Choosing N-representability conditions beyond P, Q and G: 6 electrons in 8 orbitals of thymine with its C1–C2 bond stretched to 1.70 Å

Thymine (C₅H₆N₂O₂, SMILES Cc1c[nH]c(=O)[nH]c1=O, with its heavy atoms numbered from the left), with its C1–C2 bond stretched from 1.49 to 1.70 Å. Bond lengths in Å: C2–C3 1.35; N7–H15 1.01. We keep 6 electrons in 8 localized RHF/6-31G orbitals, and freeze the other 60. Filled in the mean field: 1 = σ(N7–H15), 2 = σ(C1–C2), 3 = π(C2–C3). Empty: 4 = π*(C2–C3), 5 = σ*(C1–C2), 6 = σ*(N7–H15), 7 = outer p(C2), 8 = outer sp(C2). Outer orbitals lie beyond the valence shells.

H = Σ h_pq E_pq + ½ Σ (pq|rs)(E_pq E_rs − δ_qr E_ps), where E_pq = a_p†a_q + b_p†b_q, and a and b annihilate up and down electrons. Our bounds are for this finite model, defined by these rounded integrals, with h_pq = h_qp, (pq|rs) = (qp|rs) = (rs|pq) and all others zero. Repulsion integrals under 10 were replaced by their mean field. All energies are in millihartree.
h11 = −2299, h22 = −2282, h33 = −1955, h44 = −1556, h55 = −1574, h66 = −1262, h77 = −1036, h88 = −829, h12 = −6, h15 = −11, h16 = −135, h25 = 226, h28 = 128, h34 = −199, h37 = 166, h47 = 119, h56 = 18, h58 = −84, h68 = −19
(11|11) = 769, (11|22) = 149, (11|33) = 177, (11|44) = 171, (11|55) = 148, (11|66) = 678, (11|77) = 171, (11|88) = 162, (22|22) = 622, (22|33) = 367, (22|44) = 352, (22|55) = 589, (22|66) = 144, (22|77) = 384, (22|88) = 452, (33|33) = 440, (33|44) = 442, (33|55) = 359, (33|66) = 170, (33|77) = 398, (33|88) = 361, (44|44) = 485, (44|55) = 347, (44|66) = 164, (44|77) = 385, (44|88) = 345, (55|55) = 605, (55|66) = 143, (55|77) = 380, (55|88) = 437, (66|66) = 668, (66|77) = 164, (66|88) = 156, (77|77) = 414, (77|88) = 374, (88|88) = 409
(16|16) = 168, (23|23) = 19, (24|24) = 18, (25|25) = 156, (28|28) = 47, (34|34) = 125, (35|35) = 13, (37|37) = 55, (38|38) = 19, (45|45) = 15, (47|47) = 60, (57|57) = 10, (58|58) = 62, (78|78) = 55
(11|15) = 11, (11|16) = 59, (11|25) = −20, (11|68) = −30, (22|16) = 16, (22|25) = −24, (22|28) = −81, (22|34) = 97, (22|37) = −52, (22|47) = −64, (22|58) = 37, (33|16) = 23, (33|25) = −88, (33|28) = −23, (33|34) = 22, (33|37) = −62, (33|47) = −37, (33|58) = 43, (44|16) = 22, (44|25) = −87, (44|28) = −28, (44|34) = −22, (44|37) = −80, (44|47) = −21, (44|58) = 45, (55|16) = 16, (55|28) = −96, (55|34) = 96, (55|37) = −61, (55|47) = −70, (55|58) = 26, (66|15) = 10, (66|25) = −19, (66|68) = −24, (77|16) = 20, (77|25) = −85, (77|28) = −31, (77|34) = 72, (77|37) = −53, (77|47) = −60, (77|58) = 51, (88|16) = 17, (88|25) = −54, (88|28) = −35, (88|34) = 64, (88|37) = −33, (88|47) = −43, (88|58) = 39
(16|18) = −12, (23|24) = 18, (23|35) = −14, (23|45) = −16, (23|57) = 10, (23|78) = 25, (24|35) = −14, (24|45) = −16, (24|57) = 10, (24|78) = 23, (25|28) = 17, (25|34) = −40, (25|37) = 42, (25|47) = 44, (25|58) = −88, (28|34) = −23, (28|37) = 27, (28|47) = 27, (28|58) = −23, (34|37) = −17, (34|47) = −69, (34|58) = 30, (35|45) = 14, (35|57) = −10, (35|78) = −16, (37|47) = 34, (37|58) = −31, (38|78) = 23, (45|57) = −11, (45|78) = −19, (47|58) = −35

How cheaply can we bound the energy E of the lowest singlet to within 0.1? The variational 2-RDM (two-electron reduced density matrix) lower bound, or bootstrap, is a semidefinite program. Its unknowns are the one- and two-body moments (expectation values), and it minimizes ⟨H⟩ under conditions that the true state meets. The moments that it finds, the minimizer, need not be those of any state. They can be taken real, and averaged over spin rotations and the changes of orbitals' signs that leave H unchanged. We start with the sum rules ⟨N⟩ = 6, ⟨E_pq N⟩ = 6⟨E_pq⟩ and ⟨S²⟩ = 0, and with ⟨O†O⟩ ≥ 0 for every O that removes two electrons (the P condition), adds two (Q) or moves one (G). At each step we try further conditions, going on to larger ones, up to a limit, if none gains much. We shortlist them by their results, and from that list keep the cheapest that meets the target, or else the cheapest that gains at least half as much as the best.

For orbital 1, say, α1 = a1†a1, β1 = b1†b1, α1′ = 1 − α1, n1 = E11, m1 = 2 − n1, S1 is its spin, and z1, s1 and d1 project on zero, single and double occupation. A configuration lists the number of electrons in each orbital. The upper bound comes from a trial state, here the lowest singlet eigenvector, at −8569.547. Its main configurations, with their weights rounded down, are 22200000 95.0%, 22020000 2.3%, 20202000 1.1%, 02200200 0.71%, 21111000 0.25%, 21101010 0.14%. Numbers are computed in floating point unless they are called proved. Proved bounds are rounded outwards. Unproved energies and gains can be off by 1 in their last digit, as we round them so that they add up. Working uses the printed numbers, an expectation value given without working uses the unrounded moments, and a 0 may be a small number rounded.

Step 1. P, Q and G give −8571.520, which leaves a gap of 1.973. We show a few of the moments, rounded, in units of 10⁻⁵. We mostly pick ones that differ a lot from the trial state's, or that a test below depends on.
moment | meaning | trial state | minimizer
d4 | π*(C2–C3) doubly occupied | 2429 | 2611
d8 | outer sp(C2) doubly occupied | 24 | 56
m1m3 | holes in σ(N7–H15) times holes in π(C2–C3) | 83 | 1481
m3n6 | holes in π(C2–C3) times electrons in σ*(N7–H15) | 83 | 1387
S2·S8 | spin correlation of σ(C1–C2) and outer sp(C2) | −67 | −72
E52² | a pair from σ(C1–C2) to σ*(C1–C2) | −21469 | −22512
E32E54 | electrons from σ(C1–C2) to π(C2–C3) and from π*(C2–C3) to σ*(C1–C2) | 2619 | 3239
Against the trial state, the minimizer changes the terms of H that move no electrons by +2.76. Among the others, it saves most on moving a pair from σ(C1–C2) to σ*(C1–C2) (−1.63), then a pair from π(C2–C3) to π*(C2–C3) (−1.07), then two electrons from σ(C1–C2) and π(C2–C3) to π*(C2–C3) and σ*(C1–C2) (−0.80).
With K = n4 + n5 + n6 + n7 + n8 electrons excited, ⟨K(K − 1)⟩/⟨K⟩ would be 1 for double excitations alone. It is 1.05 in the trial state and 1.52 in the minimizer, whose excitations come in larger bunches.

Erdahl's T1 condition is ⟨O†O + OO†⟩ ≥ 0 for any sum O of products of three annihilators. The three-body terms cancel. T2 is like T1, but for products of a creator followed by two annihilators. The negative eigenvalues of the whole T1 matrix, over spin orbitals, add up to −2875 in those units, with most weight on products of the orbitals 234 (17%), 235 (15%), 245 (12%) and 345 (10%). Those of T2 add up to −21407, led by 4†34 (5%), 4†25 (4%), 5†34 (4%) and 5†25 (4%).

To find the numbered tests, we scan thousands of simple inequalities at the minimizer, and pick a few that it breaks, favouring short ones with a large estimated gain.

(1) This tests the amplitude for moving two electrons from σ(C1–C2) and π*(C2–C3) to π(C2–C3) and σ*(C1–C2) with the T2 operators u = b4†a3a4, v = b4†a2a5 and w = b5†a2a4, writing (u,v) for ⟨u†v + vu†⟩.
(u,u) = ⟨α3α4β4′ + α3′α4′β4⟩ = ⟨α4 − α3′α4 + α3′β4 − α4β4⟩ = 2703 − 2701 + 2630 − 2611 = 21
(v,v) = ⟨α2β4′α5 + α2′β4α5′⟩ = ⟨α5 + α2′β4 − α2′α5 − β4α5⟩ = 1471 + 295 − 1470 − 294 = 2
(w,w) = ⟨α2α4β5′ + α2′α4′β5⟩ = ⟨α4 − α2′α4 + α2′β5 − α4β5⟩ = 2703 − 230 + 1363 − 294 = 3542
(u,v) = ⟨a2†a5†a4a3⟩ = 1
(u,w) = ⟨−a3†b5†b4a2⟩ = −730
(v,w) = ⟨−a5†b5†b4a4⟩ = −204
For O = 4u + v + w, (O,O) = 16(21) + 2 + 3542 + 8(1) + 8(−730) + 2(−204) = −2360, which is impossible. The trial state gives 596.

(2) The spin of σ(C1–C2) can couple to outer sp(C2) only while that holds one electron, and S2·S8 is −¾ in a singlet and ¼ in a triplet. So S2·S8 ≥ −¾ s8.
⟨¾ s8 + S2·S8⟩ = ¾(65) + (−72) = −23.25, which is impossible. The trial state gives 8.4. Mixing in 23.25/31.65 ≈ 73% of the trial state would repair it, so alone it can close at most that much of the gap.

T2′ extends T2 by letting each of its two squares add its own single annihilators, on any of the same orbitals, to O. Braces limit O to some orbitals. Three sets in braces give the orbitals for each of O's three factors. Doublet or quartet limits O to that spin. We can ask that a few orbitals have a positive reduced density matrix, with only the electron numbers and spins that the other orbitals can complete. Its higher moments are new unknowns, shared with any other condition on those orbitals. The stability condition is ⟨[O†, [H, O]]⟩ ≥ 0 for every combination O of the E_pq, which keeps N and S and so can't lower the energy.
A condition's cost is its number of Lagrange multipliers: one for an equation or inequality, and r(r + 1)/2 for each spin block with r rows, which makes 6304 for P, Q and G. Its least eigenvalue is that of its matrix at the current minimizer, in the moments' units, with a row for each distinct product of operators. Its gain is the rise in the bound when we add it and solve again. A density matrix has a row for each allowed state. Higher moments are chosen to make the least eigenvalue as large as possible, even where kept conditions share them.
To search for good orbitals for a type of condition, we estimate the gains of many choices, solve with up to three of the most promising, and list the best. Other candidates may just take the orbitals of a numbered test. In all we solve with 13 conditions, and list 10.
condition | cost | least eigenvalue | gain
(2) alone | 1 | – | 0.075
(2) for every choice of orbitals | 56 | – | 0.076
T2 on {4,5}†{2,3}{4,5} | 172 | −204 | 0.733
quartet T2 on {2,3,4,5} | 300 | −228 | 0.901
density matrices of {2,3,8}, {2,4,8}, {2,5,8} and {2,6,8} | 420 | −6.5 | 0.273
T2 on {2,5,8} | 423 | −20 | 0.141
density matrix of {2,3,4,5} | 902 | −8.4 | 1.209
T2′ on {2,3,4,5}†{4,5}{2,3,5} | 1588 | −442 | 0.929
T1 on {2,3,7}{3,4,5}{2,4,5,7,8} | 1602 | −245 | 0.937
stability condition | 2080 | – | 0.000
Nothing comes from the stability condition, since P, Q and G are the same in any orbitals, so that no rotation of the minimizer can lower its energy. We keep T2 on {4,5}†{2,3}{4,5}, and the gap falls to 1.240.

Step 2.
moment | meaning | trial state | minimizer
d8 | outer sp(C2) doubly occupied | 24 | 61
m1m3 | holes in σ(N7–H15) times holes in π(C2–C3) | 83 | 2545
m2n5 | holes in σ(C1–C2) times electrons in σ*(C1–C2) | 5126 | 5284
m3n6 | holes in π(C2–C3) times electrons in σ*(N7–H15) | 83 | 2653
E42E53 | electrons from σ(C1–C2) to π*(C2–C3) and from π(C2–C3) to σ*(C1–C2) | 2850 | 4037
⟨K(K − 1)⟩/⟨K⟩ is 1.83, against 1.05 in the trial state.

The negative eigenvalues of T1 add up to −4796, led by 336 (21%), 236 (16%), 144 (13%) and 136 (5%). Those of T2 add up to −31086, led by 4†36 (11%), 3†14 (9%), 4†34 (4%) and 5†36 (3%).

(3) X = α5 + β5 + β8 − β2′ takes integer values, so X(X − 1) ≥ 0.
⟨½X(X − 1)⟩ = ⟨β2′ − β2′α5 − β2′β5 − β2′β8 + α5β5 + α5β8 + β5β8⟩ = 1503 − 1267 − 1375 − 91 + 1177 + 14 + 15 = −24, which is impossible. The trial state gives 13.8. So alone it can close at most 24/37.8 ≈ 63% of the gap.

(4) W = 2 S2·S8 − S1·S8 vanishes unless outer sp(C2) has an unpaired electron. If only orbital 2 has one too, W ≥ −3/2, and if only 1 has, W ≥ −¼. If both have, W is ¼ in the quartet and −¼ ± ½√7 in the doublets. So, rounding down, W ≥ −(13/8) s8.
⟨(13/8) s8 + 2 S2·S8 − S1·S8⟩ = (13/8)(63) + 2(−68) − 9 ≈ −43, which is impossible. The trial state gives 29.4. So alone it can close at most 43/72.4 ≈ 59% of the gap.

We solve with 12 conditions, and list 9.
condition | cost | least eigenvalue | gain
(3) alone | 1 | – | 0.029
(4) alone | 1 | – | 0.030
density matrix of {1,2,8} | 105 | −1.0 | 0.049
(3) for every choice of orbitals | 168 | – | 0.029
density matrices of {2,3,8}, {2,4,8}, {2,5,8} and {2,7,8} | 420 | −2.7 | 0.288
T2 on {2,5,8} | 423 | −19 | 0.128
T2′ on {2,3,4,5}†{5}{2,3,5} | 442 | −119 | 0.085
T1 on {2,8}{4,5,8}{2,3,4,5} | 480 | −49 | 0.207
quartet T2 on {2,3,4,5,8} | 1275 | −115 | 0.572
We keep the density matrices of {2,3,8}, {2,4,8}, {2,5,8} and {2,7,8}, and the gap falls to 0.952.

Step 3.
moment | meaning | trial state | minimizer
m1n4 | holes in σ(N7–H15) times electrons in π*(C2–C3) | 78 | 2339
m3n6 | holes in π(C2–C3) times electrons in σ*(N7–H15) | 83 | 2327
n4n6 | electrons in π*(C2–C3) times electrons in σ*(N7–H15) | 78 | 2415
S1·S4 | spin correlation of σ(N7–H15) and π*(C2–C3) | 0 | −8
E42E53 | electrons from σ(C1–C2) to π*(C2–C3) and from π(C2–C3) to σ*(C1–C2) | 2850 | 3617
⟨K(K − 1)⟩/⟨K⟩ is 1.68, against 1.05 in the trial state.

The negative eigenvalues of T2 add up to −23971, led by 4†36 (13%), 3†14 (12%), 4†34 (5%) and 6†44 (4%).

(5) X = α1′ + β4 − α6 takes integer values, so X(X − 1) ≥ 0.
⟨½X(X − 1)⟩ = ⟨α6 + α1′β4 − α1′α6 − β4α6⟩ = 755 + 582 − 754 − 603 = −20, which is impossible. The trial state gives 0.2.

(6) This tests a diagonal element of T1 on σ(N7–H15), π(C2–C3) and σ*(N7–H15), with u = a1a3a6.
(u,u) = ⟨α1α3α6 + α1′α3′α6′⟩ = ⟨α6 + α1′α3′ − α1′α6 − α3′α6⟩ = 755 + 562 − 754 − 582 = −19, which is impossible. The trial state gives 0.1.

A triangle inequality says that the probabilities of an occupation pattern on three spin orbitals and of its opposite have a nonnegative sum.
We solve with 16 conditions, and list 12.
condition | cost | least eigenvalue | gain
(6) alone | 1 | – | 0.006
(5) alone | 1 | – | 0.009
density matrix of {1,3,6} | 105 | −29 | 0.009
density matrix of {1,4,6} | 105 | −31 | 0.013
quartet T2 on {2,3,4,5} | 300 | −57 | 0.118
density matrices of {1,3,4}, {1,4,6}, {2,3,5} and {3,4,6} | 420 | −54 | 0.050
T2 on {1,4,6} | 423 | −250 | 0.012
quartet T2 on {3,4,5}†{1,2,3,4,6}{2,3,4,6,7} | 1035 | −371 | 0.046
all triangle inequalities | 1120 | −20 | 0.015
quartet T2 on {2,3,4,5,8} | 1275 | −88 | 0.333
T2 on {2,4,5,8}†{3,4}{3,4,5,7} | 1386 | −58 | 0.150
stability condition | 2080 | – | 0.000
We keep quartet T2 on {2,3,4,5,8}, and the gap falls to 0.619.

Step 4.
moment | meaning | trial state | minimizer
z1 | σ(N7–H15) empty | 751 | 753
m3n6 | holes in π(C2–C3) times electrons in σ*(N7–H15) | 83 | 2319
n4n6 | electrons in π*(C2–C3) times electrons in σ*(N7–H15) | 78 | 2336
S1·S7 | spin correlation of σ(N7–H15) and outer p(C2) | 0 | 20
E52² | a pair from σ(C1–C2) to σ*(C1–C2) | −21469 | −21676
Against the trial state, the minimizer changes the terms of H that move no electrons by +1.14. Among the others, it saves most on moving a pair from σ(C1–C2) to σ*(C1–C2) (−0.32), then two electrons from σ(C1–C2) and π(C2–C3) to π*(C2–C3) and σ*(C1–C2) (−0.31), then a pair from π(C2–C3) to π*(C2–C3) (−0.27).
⟨K(K − 1)⟩/⟨K⟩ is 1.62, against 1.05 in the trial state.

The negative eigenvalues of T1 add up to −3402, led by 336 (22%), 144 (21%), 146 (6%) and 136 (5%). Those of T2 add up to −22841, led by 4†36 (13%), 3†14 (12%), 4†34 (5%) and 6†44 (3%).

(7) The spin of outer p(C2) can couple to σ(N7–H15) only while that holds one electron. So S1·S7 ≤ ¼ s1.
⟨¼ s1 − S1·S7⟩ = ¼(14) − 20 = −16.5, which is impossible. The trial state gives 2.

We solve with 22 conditions, and list 12. From a long list like this one we also drop some at random, but never the best of all.
condition | cost | least eigenvalue | gain
(7) alone | 1 | – | 0.005
T2 on {4}†{1}{6,8} | 13 | −20 | 0.025
density matrix of {1,7} | 15 | −8.1 | 0.005
T2 on {4,7}†{1}{1,6,8} | 65 | −23 | 0.039
T2 on {1,4,6} | 423 | −238 | 0.024
T1 on {1,3}{6,8}{1,4,7,8} | 484 | −24 | 0.057
quartet T2 on {1,4,7}†{1,2,3,4,6}{2,3,4,6,7} | 1035 | −31 | 0.033
T2 on {2,4,5,8}†{3,4}{3,4,5,7} | 1386 | −24 | 0.034
T1 on {2,3,4,5,7,8} | 2695 | −33 | 0.139
T1 on {1,2,3,5,6,7,8} | 6958 | −25 | 0.100
T2 on {2,3,4,5,7} | 9150 | −49 | 0.208
T1 on {1,2,5,6}{1,2,3,4,5}{2,3,4,5,6,7,8} | 9691 | −369 | 0.076
The last addition has raised the gain of T2 on {1,4,6} from 0.012 to 0.024. We keep T1 on {2,3,4,5,7,8}, and the gap falls to 0.480.

Step 5.
moment | meaning | trial state | minimizer
m1n4 | holes in σ(N7–H15) times electrons in π*(C2–C3) | 78 | 1930
n4n6 | electrons in π*(C2–C3) times electrons in σ*(N7–H15) | 78 | 1983
E43² | a pair from π(C2–C3) to π*(C2–C3) | −30630 | −30851
E52² | a pair from σ(C1–C2) to σ*(C1–C2) | −21469 | −21640
E51E47 | electrons from σ(N7–H15) to σ*(C1–C2) and from outer p(C2) to π*(C2–C3) | 0 | 54
⟨K(K − 1)⟩/⟨K⟩ is 1.54, against 1.05 in the trial state.

The negative eigenvalues of T1 add up to −1606, led by 144 (25%), 336 (17%), 136 (9%) and 234 (8%). Those of T2 add up to −12379, led by 4†36 (12%), 3†14 (10%), 4†34 (7%) and 4†44 (4%).

(8) This tests the amplitude for moving two electrons from σ(N7–H15) and outer p(C2) to π*(C2–C3) and σ*(C1–C2) with the T2 operators u = b4†a1a6 and v = b7†a5a6.
(u,u) = ⟨α1β4′α6 + α1′β4α6′⟩ = ⟨α6 + α1′β4 − α1′α6 − β4α6⟩ = 755 + 482 − 754 − 496 = −13, which is already impossible
(v,v) = ⟨α5α6β7′ + α5′α6′β7⟩ = ⟨β7 + α5α6 − α5β7 − α6β7⟩ = 171 + 92 − 44 − 58 = 161
(u,v) = ⟨−a5†b4†b7a1⟩ = −11
For O = 20u + v, (O,O) = 400(−13) + 161 + 40(−11) = −5479, which is impossible. The trial state gives 193.

We solve with 13 conditions, and list 11.
condition | cost | least eigenvalue | gain
(8) with any coefficients | 3 | −14 | 0.013
quartet T2 on {2,3,4,5,7} | 1275 | −9.7 | 0.033
density matrices of {1,3,4,6} and {1,4,6,7} | 1804 | −18 | 0.028
stability condition | 2080 | – | 0.000
quartet T2 on {3,4,5,7}†{1,2,3,4,6,7}{2,3,4,5,6,7,8} | 5886 | −180 | 0.079
T2 on {2,3,4,5,7} | 9150 | −38 | 0.115
T2 on {1,2,4,5,8}†{1,2,6}{1,5,6,7,8} | 10345 | −96 | 0.039
T2′ on {2,3,4,5,7} | 10455 | −48 | 0.133
quartet T2 on {2,4,5,6,7,8}†{1,3,4,5,6,7,8}{2,3,4,5,6,7,8} | 14196 | −41 | 0.149
all of T1 | 15792 | −206 | 0.045
T2 on {1,2,4,5,7,8}†{1,2,3,4,6}{1,3,4,5,6,7,8} | 63975 | −233 | 0.166
We keep T2 on {2,3,4,5,7}, and the gap falls to 0.365.

Step 6. The unit is now 10⁻⁴.
moment | meaning | trial state | minimizer
m1m3 | holes in σ(N7–H15) times holes in π(C2–C3) | 8 | 105
m1n4 | holes in σ(N7–H15) times electrons in π*(C2–C3) | 8 | 121
n4n6 | electrons in π*(C2–C3) times electrons in σ*(N7–H15) | 8 | 121
E43² | a pair from π(C2–C3) to π*(C2–C3) | −3063 | −3078
E52² | a pair from σ(C1–C2) to σ*(C1–C2) | −2147 | −2157
⟨K(K − 1)⟩/⟨K⟩ is 1.36, against 1.05 in the trial state.

The negative eigenvalues of T1 add up to −112, led by 234 (14%), 156 (13%), 126 (10%) and 134 (10%). Those of T2 add up to −731, led by 4†34 (6%), 6†16 (3%), 5†34 (3%) and 4†44 (3%).

condition | cost | least eigenvalue | gain
all triangle inequalities | 1120 | −0.16 | 0.001
stability condition | 2080 | – | 0.000
quartet T2 on {2,5,6,7,8}†{1,2,3,4,5,6,7}{2,3,4,5,6,7,8} | 9870 | −2.8 | 0.046
all of T1 | 15792 | −6.6 | 0.027
T2′ on {1,2,3,4,5,6,7}†{1,2,3,4,6}{1,3,4,5,6,7} | 61873 | −33 | 0.026
We keep quartet T2 on {2,5,6,7,8}†{1,2,3,4,5,6,7}{2,3,4,5,6,7,8}, and the gap falls to 0.319.

Step 7.
moment | meaning | trial state | minimizer
m1m2 | holes in σ(N7–H15) times holes in σ(C1–C2) | 4 | 74
m2n6 | holes in σ(C1–C2) times electrons in σ*(N7–H15) | 4 | 74
n4n6 | electrons in π*(C2–C3) times electrons in σ*(N7–H15) | 8 | 77
E43² | a pair from π(C2–C3) to π*(C2–C3) | −3063 | −3079
E52E73 | electrons from σ(C1–C2) to σ*(C1–C2) and from π(C2–C3) to outer p(C2) | −749 | −764
Against the trial state, the minimizer changes the terms of H that move no electrons by +0.68. Among the others, it saves most on moving a pair from π(C2–C3) to π*(C2–C3) (−0.19), then two electrons from σ(C1–C2) and π(C2–C3) to σ*(C1–C2) and outer p(C2) (−0.13), then a pair from σ(C1–C2) to σ*(C1–C2) (−0.13).
⟨K(K − 1)⟩/⟨K⟩ is 1.30, against 1.05 in the trial state.

The negative eigenvalues of T1 add up to −35, led by 256 (33%), 234 (9%), 134 (9%) and 156 (8%). Those of T2 add up to −328, led by 6†16 (7%), 4†34 (5%), 1†25 (5%) and 6†66 (4%).

condition | cost | least eigenvalue | gain
all triangle inequalities | 1120 | −0.07 | 0.000
all of T1 | 15792 | −3.8 | 0.013
quartet T2 | 25200 | −4.7 | 0.077
T2 on {2,3,4,5,7,8} | 27531 | −2.5 | 0.215
We keep T2 on {2,3,4,5,7,8}, and the gap falls to 0.104.

Step 8. The unit is now 10⁻⁵.
moment | meaning | trial state | minimizer
m1m2 | holes in σ(N7–H15) times holes in σ(C1–C2) | 44 | 945
m2n5 | holes in σ(C1–C2) times electrons in σ*(C1–C2) | 5126 | 5140
m2n6 | holes in σ(C1–C2) times electrons in σ*(N7–H15) | 45 | 938
E52E43 | electrons from σ(C1–C2) to σ*(C1–C2) and from π(C2–C3) to π*(C2–C3) | 7007 | 7090
E61E81 | electrons from σ(N7–H15) to σ*(N7–H15) and from σ(N7–H15) to outer sp(C2) | 585 | 854
⟨K(K − 1)⟩/⟨K⟩ is 1.37, against 1.05 in the trial state.

The negative eigenvalues of T1 add up to −1229, led by 126 (17%), 345 (12%), 256 (8%) and 347 (6%). Those of T2 add up to −6094, led by 2†34 (7%), 4†34 (4%), 4†24 (4%) and 6†16 (4%).

(9) X = α5 + α6 + α8 − α2′ takes integer values, so X(X − 1) ≥ 0.
⟨½X(X − 1)⟩ = ⟨α2′ − α2′α5 − α2′α6 − α2′α8 + α5α6 + α5α8 + α6α8⟩ = 1468 − 1343 − 234 − 70 + 121 + 0 + 26 = −32, which is impossible. The trial state gives 55. So alone it can close at most 32/87 ≈ 37% of the gap.

condition | cost | least eigenvalue | gain
(9) alone | 1 | – | 0.001
density matrix of {2,5,6,8} | 902 | −1.6 | 0.016
T2 on {1,2,5,6}†{1,6}{1,2,5,8} | 2236 | −133 | 0.010
all of T1 | 15792 | −129 | 0.017
quartet T2 | 25200 | −110 | 0.020
We keep the density matrix of {2,5,6,8}, and the gap falls to 0.088.

These eight additions cost 52015, and meet the target. Leaving out each addition in turn would lose 0.000, 0.001, 0.000, 0.002, 0.000, 0.016, 0.213 and 0.016. So T2 on {2,3,4,5,7}, the costliest that the target can spare, could now be dropped, which would save 9150 and leave a gap of 0.088. For comparison, P, Q and G would leave 0.568 with all of T1 at a cost of 15792, or 0.021 with all of T2′ at a cost of 164856.

For the conditions that we kept, the Lagrange multipliers write H as a constant plus terms with nonnegative expectation values (a sum-of-squares certificate, too long to print). Rounding them and the trial state, checking in exact arithmetic and rounding the result outwards proves −8569.636 ≤ E ≤ −8569.546.
Evaluating the certificate in the trial state shows where the remaining gap is, rounded so as to add up: 0.003 in P, 0.001 in Q, 0.023 in G, 0.001 in the density matrices of {2,3,8}, {2,4,8}, {2,5,8} and {2,7,8}, 0.002 in T1 on {2,3,4,5,7,8}, 0.007 in quartet T2 on {2,5,6,7,8}†{1,2,3,4,5,6,7}{2,3,4,5,6,7,8}, 0.044 in T2 on {2,3,4,5,7,8} and 0.007 in the density matrix of {2,5,6,8}. The other conditions have under 0.001 each.